Raising a lower bound with batches of operators: 10 electrons in 7 orbitals of the molecule N=CNCO with the three bonds at N3 in one plane

The molecule C₂H₆N₂O (SMILES N=CNCO, with its heavy atoms numbered from the left), with the three bonds at N3 in one plane. Bond lengths in Å: N1–C2 1.26; C2–N3 1.36. We keep 10 electrons in 7 localized RHF/6-31G orbitals, and freeze the other 30. Filled in the mean field: 1 = σ(C2–N3), 2 = p(N3), 3 = p(O), 4 = sp(N1), 5 = π(N1–C2). Empty: 6 = π*(N1–C2), 7 = σ*(C2–N3).

Let a_p and b_p remove an up and a down electron from orbital p, and E_pq = a_p†a_q + b_p†b_q. Then H = Σ h_pq E_pq + ½ Σ (pq|rs) (E_pq E_rs − δ_qr E_ps) is defined by these rounded integrals, with h_pq = h_qp and (pq|rs) = (qp|rs) = (rs|pq). Any others are set to zero. That can drop small repulsion integrals, apart from their mean field, which we add to h. With that and the rounding, this H is only a model of the active space. Energies are in millihartree.
h11 = −4384, h22 = −3514, h33 = −2592, h44 = −3337, h55 = −3367, h66 = −3185, h77 = −3201, h12 = −13, h13 = −4, h14 = 50, h15 = 1, h17 = 103, h23 = −13, h24 = 1, h25 = −86, h26 = −29, h34 = 5, h35 = 3, h36 = −8, h37 = −15, h45 = 1, h47 = 48, h56 = 12, h67 = 12
(11|11) = 783, (11|22) = 557, (11|33) = 193, (11|44) = 252, (11|55) = 346, (11|66) = 439, (11|77) = 701, (22|22) = 603, (22|33) = 221, (22|44) = 208, (22|55) = 263, (22|66) = 338, (22|77) = 518, (33|33) = 757, (33|44) = 113, (33|55) = 131, (33|66) = 150, (33|77) = 186, (44|44) = 742, (44|55) = 495, (44|66) = 437, (44|77) = 288, (55|55) = 512, (55|66) = 483, (55|77) = 375, (66|66) = 514, (66|77) = 467, (77|77) = 687
(12|12) = 57, (14|14) = 3, (15|15) = 9, (16|16) = 18, (17|17) = 166, (25|25) = 10, (26|26) = 51, (27|27) = 25, (45|45) = 42, (46|46) = 33, (47|47) = 17, (56|56) = 142, (57|57) = 12, (67|67) = 29
(11|13) = 4, (11|14) = 9, (11|17) = −53, (11|23) = −3, (11|25) = 32, (11|26) = 36, (11|37) = 5, (11|47) = −47, (11|56) = −100, (22|14) = 14, (22|17) = −117, (22|25) = 9, (22|26) = 96, (22|47) = −34, (22|56) = −56, (33|12) = 8, (33|13) = −3, (33|14) = 3, (33|17) = −20, (33|23) = −4, (33|26) = 22, (33|36) = −11, (33|37) = −10, (33|47) = −8, (33|56) = −18, (33|67) = −3, (44|14) = −7, (44|17) = 40, (44|25) = −31, (44|26) = −57, (44|36) = 4, (44|37) = 3, (44|47) = 71, (44|56) = 149, (55|13) = 3, (55|14) = −12, (55|17) = 65, (55|25) = −7, (55|26) = −59, (55|36) = 5, (55|37) = 4, (55|47) = 19, (55|56) = 57, (66|13) = 3, (66|14) = −9, (66|17) = 66, (66|25) = 10, (66|26) = −45, (66|36) = 5, (66|37) = 5, (66|47) = 4, (66|56) = −11, (77|13) = 4, (77|14) = 4, (77|17) = −20, (77|25) = 29, (77|26) = 24, (77|36) = 3, (77|37) = 5, (77|47) = −40, (77|56) = −99
(12|15) = 13, (12|16) = −4, (12|24) = 3, (12|27) = −26, (12|46) = 6, (12|57) = 11, (12|67) = −27, (14|17) = −18, (14|26) = 8, (15|16) = −11, (15|46) = 3, (15|57) = 10, (15|67) = −15, (16|27) = −12, (16|46) = −5, (16|57) = −12, (16|67) = 17, (17|25) = 13, (17|26) = −67, (17|47) = 7, (17|56) = −27, (24|27) = −3, (24|45) = −8, (24|46) = −8, (25|26) = −4, (25|47) = −8, (25|56) = −35, (26|47) = −10, (26|56) = −6, (27|57) = 3, (27|67) = 3, (45|46) = 35, (45|67) = 5, (46|57) = 6, (46|67) = −3, (47|56) = 33, (57|67) = −16

E₀ is the lowest energy of this finite-basis H for 10 electrons with total spin 0. ⟨H⟩ is linear in the moments γ_pq = ⟨E_pq⟩ and Γ(pq|rs) = ⟨E_pq E_rs⟩ − δ_qr γ_ps, the spin-free one- and two-electron reduced density matrices (RDMs). As H is real, we can take the state to be real, with γ_pq = γ_qp and Γ(pq|rs) = Γ(rs|pq) = Γ(qp|sr). Minimizing ⟨H⟩ over all values of the moments that meet a chosen set of necessary conditions is a semidefinite program, and gives a lower bound (the variational 2-RDM method, or bootstrap).

Our operators are the excitations E_pq, the triplet excitations M_pq = √6 b_p†a_q, the singlet pairs S_pq = b_q a_p + b_p a_q, the triplet pairs T_pq = √6 a_q a_p, the hole pairs S† and T†, and c_p = √2 a_p and c†. The square roots only clear fractions. Averaging a state over all directions of its spin leaves γ and Γ unchanged, so we always do so, for trial states too. Then γ and Γ determine the averages of our operators' products, through ⟨a_p†a_q⟩ = γ_pq/2, ⟨a_p†b_r†b_s a_q⟩ = [2Γ(pq|rs) + Γ(ps|rq)]/6 and ⟨a_p†a_r†a_s a_q⟩ = [Γ(pq|rs) − Γ(ps|rq)]/6, and the same with a and b exchanged.

The N-representability conditions that we impose are:
- Sum rules, two for the number of electrons and one for the total spin: Σ γ_pp = 10, Σ_r Γ(pq|rr) = 9γ_pq and Σ_r Γ(pr|rq) = −3γ_pq.
- The square O†O has ⟨O†O⟩ ≥ 0 for every real combination O of the operators in a chosen basis, so that their moment matrix ⟨A†B⟩ is positive semidefinite. It has a block for each type of operator, and the constant 1 counts as type E. Complete blocks give the P (S, T), Q (S†, T†) and G (E, M) conditions.

For a cubic operator O, the three-body terms cancel in the anticommutator {O†, O} = O†O + OO†, which we take as its square. So ⟨{O†, O}⟩ ≥ 0 is one more condition on the same moments (Erdahl). Cubic operators in the basis get blocks of their own, with entries ⟨{A†, B}⟩. The blocks Ec and Ma hold the products E_pq c_r (spin 1/2) and M_pq a_r (spin 3/2), and if complete they give the T2 condition. Sc and Ta hold S_pq c_r (spin 1/2) and T_pq a_r (spin 3/2), and give T1. Not all are independent, as S_pq c_r + S_qr c_p + S_rp c_q = 0.

This H is small enough to diagonalize, so we do that first. To make a trial state, we take the main kets of the exact lowest state, and optimize and round their amplitudes. This trial state, which we don't normalize, gives an upper bound. In its kets, pq creates the singlet pair a_p†b_q† + a_q†b_p†, and pp creates a_p†b_p†.
ψ = 1000|11 22 33 44 55⟩ − 172|11 22 33 44 66⟩ − 66|22 33 44 55 77⟩ − 39|11 33 44 55 66⟩ + 27|17 26 33 44 55⟩ − 26|11 25 33 44 66⟩ − 23|11 22 33 55 66⟩ − 21|11 22 33 44 56⟩ − 15|11 22 33 47 56⟩ − 13|11 33 44 55 77⟩ − 12|11 26 33 44 55⟩ + 12|22 33 44 66 77⟩ − 10|15 22 33 44 67⟩ + 9|11 26 33 47 55⟩ − 8|12 33 44 55 67⟩ − 7|11 22 33 47 55⟩ + 7|17 33 44 55 66⟩ − 7|22 33 44 55 66⟩ − 6|11 22 33 47 66⟩ − 6|11 22 33 55 77⟩ + 5|14 22 33 55 77⟩ − 4|11 22 33 44 77⟩ + 4|11 22 33 45 67⟩ − 4|14 22 33 55 66⟩ + 4|17 25 33 44 66⟩ − 4|26 33 44 55 77⟩ − 3|11 25 33 47 66⟩ + 3|11 33 44 66 77⟩ + 3|17 22 33 44 56⟩ + 3|33 44 55 66 77⟩ − 2|11 22 33 56 77⟩ + 2|11 22 36 44 55⟩ + 2|11 25 33 44 77⟩ + 2|11 33 47 55 66⟩ + 2|22 33 44 56 77⟩ + 2|22 33 55 66 77⟩ + |11 26 33 55 77⟩ − |12 33 44 57 66⟩ + |14 22 33 56 77⟩ − |14 25 33 66 77⟩ + |14 26 33 55 77⟩ − |17 22 33 44 66⟩
Its energy is U ≈ −20167.516, and its correlation energy, counted from its first ket, is 51. The orbitals hold 1.99, 1.99, 2.00, 2.00, 1.94, 0.07 and 0.02 electrons, each rounded separately. By the gap we mean U minus the lower bound, and by a gain or loss a rise or fall of the lower bound. We also use E₀ to judge our progress and decide when to stop.

We start with every linear and quadratic operator in the basis. The bound is then −20168.841.

For a large molecule, one solve for each operator is too slow, so here we add batches of up to 6. A candidate is an operator or small group that would give its block a negative eigenvalue at the minimizer, and its square is that of the lowest eigenvector. In each round we shortlist up to 80 candidates, by cheap estimates that use ψ. Choices are made before rounding, and ties or very near ties are broken arbitrarily. Gains, losses and computed bounds follow from the rounded gaps, so a very small gain or loss shows as zero. Moments, matrix entries, weights and other diagnostics are each rounded from unrounded values, so they can disagree in the last digits, or show as zero when small. Numbers are computed in floating point unless they are called proved. Proved bounds are rounded outwards, and the windows between them come from the printed numbers, as do percentages. By the minimizer we mean the optimal moments, taken near their analytic centre if they aren't unique.

If a square averages to −v at the minimizer, forcing it up to zero should raise the bound by about kv²/2, where k is its stiffness. A new operator often gains more than that, since it allows other squares too. One extra solve gives the stiffness of every square: 1/k = gᵀ(∇²Φ)⁻¹g, where g is the gradient of that average with respect to the independent moments, and Φ = −μ Σ log det is the interior-point solver's barrier, summed over the blocks and scalar inequalities, at the central path's point with μ = gap/200.

Candidates can overlap, if they push the minimizer the same way. With C_ij = g_iᵀ(∇²Φ)⁻¹g_j, the overlap of two is C_ij/√(C_ii C_jj), and a batch's joint estimate is the maximum of w·v − wᵀCw/2 over weights w ≥ 0. We fill batches in several ways: by violation per operator, by estimate per operator, by whatever adds most to the joint estimate per operator, and by estimate within each of the two most promising blocks, if that gives a full batch that is new. To offset the factors √6, we divide the violations in blocks Ma and Ta by 1.5 before comparing them. We then solve again for each batch and keep the best. The gains of single candidates and pairs are shown only for comparison, and the pairs are mostly those with the lowest and highest overlaps.

The dual solution is a certificate: it writes ⟨H⟩ as the bound plus nonnegative terms, such as weighted squares. A term's slack is its value in ψ, so the slacks add up to the gap and show where the bound, or ψ, falls short. In a tight certificate, an operator's square can therefore have a large weight only if the operator nearly annihilates ψ. A certificate's split into squares isn't unique, so squares that we quote in different places can come from different splits.

Round 1. The gap is 1.325.
Slack in each block or other part of the certificate, leaving out any that rounds to zero: E 0.63, M 0.19, S 0.06, S† 0.15, T† 0.30.
Terms with most slack, taking at most one from each block: the square of E17 − 0.41 E26 − 0.27 E11 + 0.39 + … with weight 375 has 0.16; the square of T17† + 0.37 T56† − 0.34 T26† + 0.17 T47† + … with weight 139 has 0.14.
The candidates in any of the batches:
add | lowest eigenvector of the enlarged matrix | eigenvalue −v | eigenvector's square in ψ | k | kv²/2 | gain
E51c7, E57c1, E67c7 | 0.8 E57c1 − 0.5 E51c7 + 0.3 E67c7 | −0.0018 | 0.0043 | 9400 | 0.015 | 0.016
M11a2, M51a4, M61a7 | M61a7 + 0.3 M11a2 + 0.1 M51a4 | −0.0056 | 0.0013 | 7400 | 0.12 | 0.102
M15a7, M52a6, M55a6 | M55a6 + 0.1 M15a7 − 0.1 M52a6 | −0.0013 | 0.0020 | 10000 | 0.008 | 0.011
M44a7 | M44a7 | −0.000058 | 0.00045 | 15000 | <0.001 | 0.000
M51a4, M61a7 | M61a7 + 0.1 M51a4 | −0.0043 | 0.0022 | 6300 | 0.058 | 0.054
S26c7, S56c1, S77c1 | S77c1 + 0.2 S26c7 − 0.2 S56c1 | −0.0023 | 0.0019 | 9000 | 0.024 | 0.027
S26c7, S77c1 | S77c1 + 0.2 S26c7 | −0.0016 | 0.0015 | 6400 | 0.008 | 0.010
Some pairs of them:
one | other | overlap | gain from both
E51c7, E57c1, E67c7 | M44a7 | −0.03 | 0.017
M11a2, M51a4, M61a7 | S26c7, S56c1, S77c1 | 0.42 | 0.102
M11a2, M51a4, M61a7 | S26c7, S77c1 | 0.45 | 0.102
The batches:
filled by | candidates | sum of estimates | joint estimate | gain
most violated | M51a4, M61a7; S26c7, S77c1; M44a7 | 0.066 | 0.058 | 0.055
highest estimates | M11a2, M51a4, M61a7; S26c7, S56c1, S77c1 | 0.144 | 0.11 | 0.102
best joint estimate | M11a2, M51a4, M61a7; E51c7, E57c1, E67c7 | 0.135 | 0.12 | 0.107
block Ma only | M11a2, M51a4, M61a7; M15a7, M52a6, M55a6 | 0.128 | 0.11 | 0.105
We keep E51c7, E57c1, E67c7, M11a2, M51a4 and M61a7. The new certificate has E67c7 in the square of E57c1 − 0.61 E51c7 + 0.26 E67c7, with weight 5.8, and its cross terms with E67c7 supply −4.9 of the coefficient −30 of Γ(15|67) in ⟨H⟩.

Round 2. The gap is 1.218.
The off-diagonal moments that lower the minimizer's energy most, relative to ψ, are Γ(17|17) = −0.137 (−0.130 in ψ; coefficient 166 in ⟨H⟩, counting every term with this moment), Γ(16|57) = 0.040 (0.013 in ψ; coefficient −24 in ⟨H⟩) and Γ(56|56) = −0.3331 (−0.3304 in ψ; coefficient 142 in ⟨H⟩).
The candidates in any of the batches:
add | eigenvector | −v | in ψ | k | kv²/2 | gain
E15c7 | 0.8 E57c1 − 0.5 E51c7 + 0.2 E67c7 + 0.05 E15c7 | −0.00039 | 0.0035 | 19000 | 0.001 | 0.004
E27c1 | 0.8 E57c1 + 0.5 E27c1 − 0.3 E51c7 + 0.1 E67c7 | −0.00088 | 0.0025 | 21000 | 0.008 | 0.010
E27c4 | 0.8 E57c1 − 0.5 E51c7 − 0.3 E27c4 + 0.2 E67c7 | −0.00064 | 0.0029 | 22000 | 0.005 | 0.007
E61c1 | 0.8 E57c1 − 0.6 E51c7 + 0.2 E67c7 − 0.03 E61c1 | −0.0010 | 0.0036 | 17000 | 0.009 | 0.010
E61c4 | 0.8 E57c1 − 0.6 E51c7 + 0.2 E67c7 + 0.016 E61c4 | −0.00092 | 0.0028 | 20000 | 0.008 | 0.010
E64c1 | 0.8 E57c1 − 0.5 E51c7 + 0.2 E67c7 − 0.014 E64c1 | −0.00077 | 0.0032 | 18000 | 0.005 | 0.008
M11a5, M75a7 | 0.7 M61a7 + 0.5 M11a2 + 0.4 M11a5 − 0.3 M75a7 + … | −0.00066 | 0.0017 | 53000 | 0.012 | 0.016
M22a5, M65a6 | 0.6 M22a5 − 0.5 M61a7 − 0.5 M65a6 − 0.4 M11a2 + … | −0.0014 | 0.0011 | 62000 | 0.061 | 0.065
M51a7 | 0.7 M61a7 + 0.6 M51a7 + 0.2 M11a2 + 0.05 M51a4 | −0.00070 | 0.0012 | 18000 | 0.004 | 0.008
M52a5 | 0.9 M61a7 + 0.4 M11a2 − 0.2 M52a5 + 0.1 M51a4 | −0.00029 | 0.0014 | 110000 | 0.005 | 0.008
M64a7 | 0.9 M61a7 + 0.3 M11a2 + 0.1 M51a4 + 0.1 M64a7 | −0.00031 | 0.00087 | 100000 | 0.005 | 0.009
Some pairs of them:
one | other | overlap | gain from both
E27c1 | M11a5, M75a7 | −0.21 | 0.032
E27c4 | E61c4 | 0.97 | 0.012
E61c1 | E64c1 | 0.91 | 0.021
E61c4 | E64c1 | 0.96 | 0.012
The batches:
filled by | candidates | sum of estimates | joint estimate | gain
most violated | E61c1; E61c4; E27c1; E64c1; E27c4; M51a7 | 0.039 | 0.015 | 0.035
highest estimates | M22a5, M65a6; E61c4; E61c1; E27c1; E64c1 | 0.091 | 0.072 | 0.092
best joint estimate | M22a5, M65a6; E27c1; M51a7; M64a7; E61c4 | 0.086 | 0.082 | 0.111
block Ma only | M22a5, M65a6; M11a5, M75a7; M64a7; M52a5 | 0.083 | 0.066 | 0.097
block Ec only | E61c4; E61c1; E27c1; E64c1; E27c4; E15c7 | 0.036 | 0.010 | 0.038
We keep E27c1, E61c4, M22a5, M51a7, M64a7 and M65a6.

Round 3. The gap is 1.107.
The candidates in any of the batches:
add | eigenvector | −v | in ψ | k | kv²/2 | gain
E51c1, E51c4, E61c7, E67c1 | 0.8 E61c7 + 0.3 E57c1 − 0.3 E67c1 − 0.3 E51c7 + … | −0.0014 | 0.0031 | 12000 | 0.012 | 0.013
E61c1 | 0.7 E57c1 − 0.7 E51c7 + 0.2 E67c7 − 0.023 E61c1 + … | −0.00048 | 0.0022 | 30000 | 0.003 | 0.006
E72c1 | 0.7 E27c1 + 0.7 E57c1 − 0.2 E51c7 + 0.014 E72c1 + … | −0.00065 | 0.0015 | 100000 | 0.021 | 0.021
M11a7, M51a6, M66a7 | 0.9 M11a7 − 0.3 M66a7 + 0.1 M51a6 + 0.03 M51a7 + … | −0.0013 | 0.0016 | 18000 | 0.015 | 0.019
M15a7, M45a7, M54a7 | 0.8 M51a7 − 0.5 M54a7 − 0.1 M11a2 + 0.1 M22a5 + … | −0.0018 | 0.0012 | 12000 | 0.019 | 0.020
M21a7 | 0.9 M51a7 + 0.4 M21a7 − 0.2 M11a2 + 0.2 M22a5 + … | −0.00052 | 0.0020 | 19000 | 0.003 | 0.005
M24a7 | 0.9 M51a7 − 0.3 M24a7 − 0.2 M11a2 + 0.1 M22a5 + … | −0.0010 | 0.0016 | 19000 | 0.010 | 0.012
M45a7, M54a7 | 0.8 M51a7 − 0.5 M54a7 − 0.1 M11a2 + 0.1 M22a5 + … | −0.0012 | 0.0016 | 12000 | 0.009 | 0.011
M61a4 | M51a7 − 0.2 M11a2 − 0.1 M61a7 − 0.018 M61a4 + … | −0.0018 | 0.0011 | 15000 | 0.024 | 0.021
M71a6 | 0.6 M51a7 + 0.5 M61a7 + 0.5 M65a6 + 0.07 M71a6 + … | −0.00066 | 0.0012 | 86000 | 0.019 | 0.035
Some pairs of them:
one | other | overlap | gain from both
E51c1, E51c4, E61c7, E67c1 | M15a7, M45a7, M54a7 | −0.10 | 0.035
M21a7 | M24a7 | 0.80 | 0.013
M24a7 | M61a4 | 0.97 | 0.021
M45a7, M54a7 | M61a4 | 0.80 | 0.023
The batches:
filled by | candidates | sum of estimates | joint estimate | gain
most violated | M61a4; M24a7; E72c1; E61c1; M71a6; M21a7 | 0.080 | 0.054 | 0.091
highest estimates | M61a4; E72c1; M71a6; M24a7; M45a7, M54a7 | 0.083 | 0.054 | 0.091
best joint estimate | M61a4; E72c1; M71a6; M11a7, M51a6, M66a7 | 0.079 | 0.064 | 0.098
block Ma only | M61a4; M71a6; M24a7; M15a7, M45a7, M54a7 | 0.072 | 0.034 | 0.074
block Ec only | E72c1; E61c1; E51c1, E51c4, E61c7, E67c1 | 0.036 | 0.031 | 0.036
We keep E72c1, M11a7, M51a6, M61a4, M66a7 and M71a6.

Round 4. The gap is 1.009.
The candidates in any of the batches:
add | eigenvector | −v | in ψ | k | kv²/2 | gain
E15c7 | 0.7 E27c1 + 0.6 E57c1 − 0.3 E51c7 + 0.023 E15c7 + … | −0.000067 | 0.0013 | 250000 | 0.001 | 0.002
E21c7 | 0.9 E27c1 + 0.3 E57c1 − 0.3 E21c7 + 0.1 E51c7 + … | −0.00050 | 0.00074 | 160000 | 0.020 | 0.023
E24c7 | 0.8 E27c1 + 0.6 E57c1 − 0.2 E51c7 − 0.1 E24c7 + … | −0.00014 | 0.0012 | 300000 | 0.003 | 0.006
E54c1 | 0.7 E27c1 + 0.6 E57c1 − 0.3 E51c7 − 0.024 E54c1 + … | −0.000062 | 0.0014 | 200000 | <0.001 | 0.001
E54c7 | 0.8 E27c1 + 0.6 E57c1 − 0.2 E51c7 − 0.1 E54c7 + … | −0.000094 | 0.0013 | 300000 | 0.001 | 0.003
E75c1 | 0.8 E27c1 + 0.6 E57c1 − 0.2 E51c7 + 0.005 E75c1 + … | −0.000083 | 0.0013 | 290000 | 0.001 | 0.003
M11a5 | 0.7 M61a7 − 0.5 M51a7 + 0.4 M11a2 + 0.2 M11a5 + … | −0.00044 | 0.0010 | 48000 | 0.005 | 0.018
M11a5, M15a7, M52a6, M55a6 | 0.6 M51a7 + 0.6 M55a6 − 0.4 M61a7 − 0.3 M11a2 + … | −0.0011 | 0.0011 | 33000 | 0.020 | 0.042
M12a7, M76a7 | 0.8 M51a7 + 0.3 M76a7 − 0.3 M11a2 − 0.3 M61a7 + … | −0.00083 | 0.0013 | 26000 | 0.009 | 0.017
M15a7 | 0.9 M51a7 − 0.2 M61a7 − 0.2 M11a2 + 0.04 M15a7 + … | −0.00035 | 0.00090 | 61000 | 0.004 | 0.007
M21a7 | 0.9 M51a7 + 0.3 M21a7 − 0.2 M11a2 − 0.1 M61a7 + … | −0.00035 | 0.0012 | 45000 | 0.003 | 0.005
M46a7 | 0.6 M61a7 − 0.5 M22a5 + 0.5 M65a6 + 0.005 M46a7 + … | −0.00013 | 0.00051 | 920000 | 0.008 | 0.014
M72a7 | 0.6 M22a5 − 0.5 M65a6 − 0.4 M61a7 + 0.1 M72a7 + … | −0.00016 | 0.00062 | 370000 | 0.005 | 0.011
Some pairs of them:
one | other | overlap | gain from both
E15c7 | E24c7 | 0.83 | 0.008
E15c7 | E75c1 | 0.88 | 0.004
E54c1 | M11a5, M15a7, M52a6, M55a6 | 0.06 | 0.044
M11a5, M15a7, M52a6, M55a6 | M46a7 | −0.13 | 0.056
The batches:
filled by | candidates | sum of estimates | joint estimate | gain
most violated | E21c7; M11a5; M12a7, M76a7; M15a7; M21a7 | 0.041 | 0.026 | 0.070
highest estimates | E21c7; M46a7; M11a5, M15a7, M52a6, M55a6 | 0.048 | 0.053 | 0.085
best joint estimate | E21c7; M11a5, M15a7, M52a6, M55a6; M46a7 | 0.048 | 0.053 | 0.085
block Ma only | M46a7; M11a5, M15a7, M52a6, M55a6; M72a7 | 0.033 | 0.035 | 0.066
block Ec only | E21c7; E24c7; E54c7; E75c1; E15c7; E54c1 | 0.026 | 0.020 | 0.043
We keep E21c7, M11a5, M15a7, M46a7, M52a6 and M55a6. Since E21c7 puts an electron into the nearly full p(N3), and its adjoint puts an electron into the nearly full σ(C2–N3), both nearly annihilate ψ, and its square averages to only 0.0092 there. The new certificate has E21c7 in the square of E27c1 + 0.56 E57c1 − 0.27 E21c7 + …, with weight 52, and its cross terms with E21c7 supply 28 of the coefficient 57 of Γ(12|21) in ⟨H⟩.

Round 5. The gap is 0.924.
Terms with most slack: the square of E17 − 0.4 E26 − 0.22 E22 + 0.6 + … with weight 432 has 0.14; the square of M61a7 + 0.81 M65a6 − 0.76 M22a5 + 0.52 M11a2 + … with weight 47 has 0.07.
The candidates in any of the batches:
add | eigenvector | −v | in ψ | k | kv²/2 | gain
E12c7 | 0.9 E27c1 + 0.4 E57c1 − 0.3 E21c7 + 0.04 E12c7 + … | −0.000052 | 0.00075 | 770000 | 0.001 | 0.004
E24c7 | 0.8 E27c1 + 0.5 E57c1 − 0.2 E21c7 − 0.2 E24c7 + … | −0.00023 | 0.00070 | 360000 | 0.010 | 0.014
E54c7 | 0.8 E27c1 + 0.5 E57c1 − 0.2 E21c7 − 0.1 E54c7 + … | −0.000085 | 0.00086 | 420000 | 0.002 | 0.005
E64c1 | 0.9 E27c1 + 0.4 E57c1 − 0.2 E21c7 + 0.006 E64c1 + … | −0.000094 | 0.00078 | 390000 | 0.002 | 0.004
E71c2 | 0.8 E27c1 + 0.5 E57c1 − 0.3 E21c7 + 0.004 E71c2 + … | −0.000045 | 0.00079 | 790000 | 0.001 | 0.003
E75c1 | 0.8 E27c1 + 0.5 E57c1 − 0.2 E21c7 + 0.005 E75c1 + … | −0.00010 | 0.00079 | 450000 | 0.002 | 0.005
M11a6, M12a7 | 0.5 M61a7 − 0.5 M11a6 + 0.4 M11a2 + 0.4 M12a7 + … | −0.00088 | 0.00090 | 20000 | 0.008 | 0.018
M11a6, M12a7, M21a7 | 0.5 M51a7 − 0.5 M11a6 + 0.4 M21a7 + 0.4 M12a7 + … | −0.0013 | 0.00082 | 30000 | 0.025 | 0.046
M15a6, M21a6, M45a6 | 0.9 M11a7 − 0.2 M45a6 − 0.2 M66a7 + 0.1 M51a6 + … | −0.00051 | 0.00079 | 120000 | 0.016 | 0.014
M25a6 | 0.7 M25a6 − 0.6 M55a6 + 0.3 M65a6 + 0.2 M52a6 + … | −0.00066 | 0.00078 | 17000 | 0.004 | 0.007
M41a5 | 0.8 M41a5 − 0.4 M11a5 + 0.3 M51a7 − 0.2 M11a2 + … | −0.00087 | 0.0014 | 9200 | 0.003 | 0.004
M44a6 | 0.7 M51a7 + 0.6 M55a6 + 0.2 M44a6 − 0.1 M61a7 + … | −0.00021 | 0.00074 | 210000 | 0.005 | 0.008
M44a7 | 0.7 M11a7 − 0.7 M44a7 − 0.2 M66a7 + 0.06 M51a6 + … | −0.00058 | 0.0012 | 14000 | 0.002 | 0.004
M45a7 | 0.9 M51a7 + 0.5 M55a6 − 0.1 M22a5 − 0.04 M45a7 + … | −0.00023 | 0.00073 | 180000 | 0.005 | 0.007
Some pairs of them:
one | other | overlap | gain from both
E12c7 | E71c2 | 0.97 | 0.004
M11a6, M12a7, M21a7 | M15a6, M21a6, M45a6 | 0.10 | 0.053
M25a6 | M41a5 | −0.17 | 0.021
M44a6 | M45a7 | 0.79 | 0.010
The batches:
filled by | candidates | sum of estimates | joint estimate | gain
most violated | M41a5; M25a6; M44a7; M11a6, M12a7; E24c7 | 0.027 | 0.027 | 0.061
highest estimates | E24c7; M11a6, M12a7, M21a7; M44a6; M45a7 | 0.045 | 0.039 | 0.069
best joint estimate | E24c7; M11a6, M12a7, M21a7; M41a5; M44a6 | 0.043 | 0.046 | 0.075
block Ma only | M11a6, M12a7, M21a7; M15a6, M21a6, M45a6 | 0.041 | 0.036 | 0.053
block Ec only | E24c7; E75c1; E64c1; E54c7; E12c7; E71c2 | 0.018 | 0.009 | 0.026
We keep E24c7, M11a6, M12a7, M21a7, M41a5 and M44a6. Since E24c7 puts an electron into the nearly full p(N3), and its adjoint puts an electron into the nearly full sp(N1), both nearly annihilate ψ, and its square averages to only 0.0087 there. The new certificate has E24c7 in the square of E27c1 + 0.55 E57c1 − 0.29 E21c7 − 0.16 E24c7 + …, with weight 57, and its cross terms with E24c7 supply 5.4 of the coefficient 8 of Γ(14|77) in ⟨H⟩.

Round 6. The gap is 0.849.
Slack by part: E 0.33, M 0.06, S 0.04, S† 0.10, T† 0.14, Ec 0.05, Ma 0.13.
Off the diagonal, the energy is lowered most by Γ(22|26) = −0.028 (−0.024 in ψ; coefficient 192 in ⟨H⟩), Γ(17|17) = −0.135 (−0.130 in ψ; coefficient 166 in ⟨H⟩) and Γ(11|26) = −0.054 (−0.046 in ψ; coefficient 72 in ⟨H⟩).
The candidates in any of the batches:
add | eigenvector | −v | in ψ | k | kv²/2 | gain
E12c7 | 0.8 E27c1 + 0.4 E57c1 − 0.3 E21c7 + 0.04 E12c7 + … | −0.000047 | 0.00054 | 960000 | 0.001 | 0.004
E26c5 | 0.8 E27c1 + 0.5 E57c1 − 0.2 E21c7 − 0.03 E26c5 + … | −0.000021 | 0.00060 | 1100000 | <0.001 | 0.002
E45c1 | 0.8 E27c1 + 0.4 E57c1 − 0.3 E21c7 + 0.09 E45c1 + … | −0.000054 | 0.00061 | 390000 | 0.001 | 0.002
E67c4 | 0.8 E27c1 + 0.5 E57c1 − 0.2 E21c7 − 0.03 E67c4 + … | −0.000028 | 0.00061 | 960000 | <0.001 | 0.002
E71c2 | 0.8 E27c1 + 0.4 E57c1 − 0.3 E21c7 + 0.004 E71c2 + … | −0.000047 | 0.00056 | 1000000 | 0.001 | 0.004
E75c1 | 0.8 E27c1 + 0.5 E57c1 − 0.2 E21c7 + 0.004 E75c1 + … | −0.000053 | 0.00057 | 730000 | 0.001 | 0.003
M16a7 | 0.6 M21a7 − 0.4 M11a6 + 0.4 M12a7 − 0.01 M16a7 + … | −0.00024 | 0.00066 | 120000 | 0.003 | 0.009
M21a4 | 0.5 M41a5 + 0.5 M51a7 − 0.4 M61a7 + 0.2 M21a4 + … | −0.00026 | 0.00092 | 78000 | 0.003 | 0.012
M24a7 | 0.5 M41a5 + 0.4 M21a7 + 0.4 M51a7 + 0.3 M24a7 + … | −0.00033 | 0.0011 | 57000 | 0.003 | 0.010
M25a6 | 0.8 M25a6 + 0.4 M11a6 − 0.3 M41a5 + 0.2 M65a6 + … | −0.00092 | 0.00058 | 22000 | 0.009 | 0.015
M62a5 | 0.6 M52a6 + 0.5 M21a7 + 0.4 M12a7 − 0.09 M62a5 + … | −0.00064 | 0.00059 | 56000 | 0.011 | 0.018
M62a6 | 0.7 M55a6 − 0.4 M41a5 + 0.3 M62a6 − 0.3 M22a5 + … | −0.00042 | 0.00067 | 52000 | 0.005 | 0.010
M71a2 | 0.6 M12a7 − 0.5 M11a6 + 0.3 M61a7 + 0.021 M71a2 + … | −0.00059 | 0.00069 | 68000 | 0.012 | 0.018
M71a5 | 0.7 M55a6 + 0.4 M51a7 + 0.4 M41a5 − 0.009 M71a5 + … | −0.00026 | 0.00079 | 120000 | 0.004 | 0.013
M76a7 | 0.6 M76a7 − 0.4 M44a6 − 0.3 M12a7 + 0.3 M51a7 + … | −0.00036 | 0.00093 | 32000 | 0.002 | 0.005
Some pairs of them:
one | other | overlap | gain from both
E12c7 | E26c5 | 0.94 | 0.005
E12c7 | E71c2 | 0.97 | 0.005
E26c5 | E71c2 | 0.97 | 0.006
M25a6 | M62a5 | −0.40 | 0.054
The batches:
filled by | candidates | sum of estimates | joint estimate | gain
most violated | M25a6; M62a5; M71a2; M62a6; M76a7; M24a7 | 0.042 | 0.040 | 0.157
highest estimates | M71a2; M62a5; M25a6; M62a6; M71a5; M16a7 | 0.044 | 0.042 | 0.135
best joint estimate | M71a2; M62a5; M25a6; M21a4; E75c1; M62a6 | 0.041 | 0.048 | 0.109
block Ec only | E71c2; E12c7; E75c1; E45c1; E67c4; E26c5 | 0.004 | 0.001 | 0.012
We keep M24a7, M25a6, M62a5, M62a6, M71a2 and M76a7. To see why M12a7 and M71a2 go together, note that M12a7|22 33 44 55 77⟩ = M71a2|11 22 33 44 55⟩. These kets have amplitudes −66 and 1000 in ψ, so they cancel in M12a7 + 0.066 M71a2. Its square averages to 0.015 in ψ, against 0.041 for M12a7 alone.

Round 7. The gap is 0.692.
The candidates in any of the batches:
add | eigenvector | −v | in ψ | k | kv²/2 | gain
E12c7 | 0.9 E27c1 + 0.4 E57c1 − 0.3 E21c7 + 0.05 E12c7 + … | −0.000063 | 0.00047 | 230000 | <0.001 | 0.000
E24c1 | 0.9 E27c1 + 0.4 E57c1 − 0.3 E21c7 − 0.06 E24c1 + … | −0.000059 | 0.00062 | 160000 | <0.001 | 0.000
E45c1 | 0.9 E27c1 + 0.4 E57c1 − 0.3 E21c7 + 0.08 E45c1 + … | −0.000042 | 0.00055 | 210000 | <0.001 | 0.000
E67c4 | 0.9 E27c1 + 0.4 E57c1 − 0.3 E21c7 − 0.03 E67c4 + … | −0.000025 | 0.00054 | 220000 | <0.001 | 0.000
E71c2 | 0.9 E27c1 + 0.4 E57c1 − 0.3 E21c7 + 0.004 E71c2 + … | −0.000055 | 0.00050 | 230000 | <0.001 | 0.000
E75c1 | 0.9 E27c1 + 0.4 E57c1 − 0.3 E21c7 + 0.005 E75c1 + … | −0.000082 | 0.00052 | 220000 | 0.001 | 0.000
M16a7 | 0.6 M12a7 − 0.4 M11a6 + 0.4 M25a6 − 0.016 M16a7 + … | −0.00065 | 0.00036 | 120000 | 0.025 | 0.028
M21a4 | 0.7 M61a7 − 0.4 M21a7 + 0.3 M11a2 − 0.2 M21a4 + … | −0.00023 | 0.00037 | 150000 | 0.004 | 0.010
M41a6, M42a7, M45a7 | 0.5 M42a7 + 0.4 M24a7 − 0.3 M41a6 + 0.3 M55a6 + … | −0.00081 | 0.00043 | 59000 | 0.019 | 0.040
M41a6, M42a7, M45a7, M72a7 | 0.5 M42a7 + 0.4 M24a7 − 0.3 M41a6 + 0.3 M52a6 + … | −0.00095 | 0.00034 | 58000 | 0.026 | 0.057
M52a5 | 0.4 M41a5 + 0.4 M21a7 + 0.3 M12a7 − 0.3 M52a5 + … | −0.00028 | 0.00039 | 98000 | 0.004 | 0.011
M71a5 | 0.7 M55a6 + 0.4 M25a6 + 0.4 M76a7 − 0.011 M71a5 + … | −0.00045 | 0.00029 | 120000 | 0.012 | 0.017
Some pairs of them:
one | other | overlap | gain from both
E12c7 | E71c2 | 0.99 | 0.000
E24c1 | E67c4 | 0.81 | 0.001
E67c4 | E71c2 | 0.98 | 0.000
M21a4 | M41a6, M42a7, M45a7 | −0.13 | 0.054
The batches:
filled by | candidates | sum of estimates | joint estimate | gain
most violated | M16a7; M71a5; M52a5; M41a6, M42a7, M45a7 | 0.060 | 0.052 | 0.098
highest estimates | M16a7; M71a5; M41a6, M42a7, M45a7; M21a4 | 0.060 | 0.057 | 0.098
best joint estimate | M16a7; M71a5; M41a6, M42a7, M45a7, M72a7 | 0.063 | 0.057 | 0.102
block Ec only | E75c1; E12c7; E71c2; E24c1; E45c1; E67c4 | 0.001 | 0.001 | 0.004
We keep M16a7, M41a6, M42a7, M45a7, M71a5 and M72a7.

Round 8. The gap is 0.590.
Slack by part: E 0.28, M 0.02, S 0.02, S† 0.05, T† 0.06, Ma 0.16.
The candidates in any of the batches:
add | eigenvector | −v | in ψ | k | kv²/2 | gain
M14a6 | 0.4 M21a7 + 0.4 M42a7 + 0.4 M52a6 − 0.2 M14a6 + … | −0.00013 | 0.00039 | 450000 | 0.004 | 0.007
M21a4 | 0.8 M61a7 + 0.3 M11a2 + 0.2 M12a7 − 0.2 M21a4 + … | −0.00021 | 0.00034 | 190000 | 0.004 | 0.007
M41a2 | 0.4 M52a6 + 0.3 M62a6 + 0.3 M65a6 − 0.3 M41a2 + … | −0.00027 | 0.00055 | 150000 | 0.005 | 0.009
M42a4 | 0.4 M42a7 + 0.3 M65a6 − 0.3 M42a4 − 0.3 M41a6 + … | −0.00026 | 0.00045 | 110000 | 0.004 | 0.006
M52a5 | 0.4 M42a7 + 0.4 M65a6 + 0.4 M52a5 − 0.3 M22a5 + … | −0.00028 | 0.00041 | 86000 | 0.003 | 0.006
M54a7 | 0.5 M21a7 + 0.4 M54a7 + 0.4 M52a6 − 0.3 M51a7 + … | −0.00035 | 0.00034 | 110000 | 0.007 | 0.015
M72a4 | 0.4 M52a6 + 0.3 M55a6 + 0.3 M21a7 − 0.009 M72a4 + … | −0.00021 | 0.00070 | 280000 | 0.006 | 0.012
M74a5 | 0.7 M76a7 + 0.3 M25a6 + 0.3 M24a7 − 0.016 M74a5 + … | −0.00042 | 0.00058 | 63000 | 0.006 | 0.021
Some pairs of them:
one | other | overlap | gain from both
M14a6 | M72a4 | 0.69 | 0.018
M21a4 | M41a2 | −0.10 | 0.024
M21a4 | M54a7 | 0.16 | 0.021
M42a4 | M52a5 | 0.97 | 0.007
The batches:
filled by | candidates | sum of estimates | joint estimate | gain
most violated | M74a5; M54a7; M52a5; M41a2; M42a4; M72a4 | 0.031 | 0.019 | 0.062
highest estimates | M54a7; M72a4; M74a5; M41a2; M21a4; M14a6 | 0.032 | 0.020 | 0.067
best joint estimate | M54a7; M41a2; M21a4; M74a5; M52a5; M14a6 | 0.029 | 0.023 | 0.075
We keep M14a6, M21a4, M41a2, M52a5, M54a7 and M74a5.

With 48 operators added, the bound is −20168.031 and the gap is 0.515. We stop here to keep the program small.

To judge what completing one block would gain, we can add up kv²/2 over the negative eigenvectors that it would have at the last minimizer:
block | lowest eigenvalue | Σ kv²/2 | gain
Ma | −0.0028 | 0.082 | 0.154
Sc | −0.0025 | 0.082 | 0.097
Ta | 0.0006 | 0 | 0.000
Completing every cubic block would leave a gap of 0.072.

Call an orbital full if it holds over 1.5 electrons in ψ, empty if under 0.5, and otherwise half-full. This is what the bound loses when a whole class of operators is taken out of the basis, leaving aside the constant and any linear operators:
block | takes electrons from | puts them into | operators | loss
Ec | empty, full | full | 5 | 0.000
Ec | full, full | empty | 2 | 0.000
Ec | empty, empty | empty | 1 | 0.000
Ma | full, full | full | 8 | 0.116
Ma | empty, full | full | 17 | 0.409
Ma | empty, empty | full | 2 | 0.049
Ma | full, full | empty | 5 | 0.172
Ma | empty, full | empty | 6 | 0.084
Ma | empty, empty | empty | 2 | 0.061

The sum-of-squares certificate for the conditions that we chose, rounded to rational numbers and verified in exact arithmetic, proves E₀ ≥ −20168.032. These are some of its main squares:
weight | operator | slack
225 | E56 + 0.3 E47 + 0.27 E44 − 0.6 + … | 0.10
120 | M51a7 + 0.38 M76a7 − 0.35 M52a6 − 0.33 M11a6 + … | 0.02
78 | M21a7 + 0.6 M52a6 + 0.24 M55a6 − 0.23 M25a6 + … | 0.01
62 | M76a7 + 0.53 M25a6 − 0.45 M12a7 + 0.29 M22a5 + … | 0.03
40 | M25a6 + 0.71 M12a7 − 0.47 M42a7 − 0.38 M11a6 + … | 0.02
29 | M61a7 + 0.48 M12a7 + 0.44 M11a2 − 0.38 M11a6 + … | 0.01

With the trial state, we have proved −20168.032 ≤ E₀ ≤ −20167.516, a window of 0.516, or 1.0% of ψ's correlation energy. Our earlier diagonalization gave E₀ ≈ −20167.555, so the lower bound is off by 0.477 and the upper by 0.039.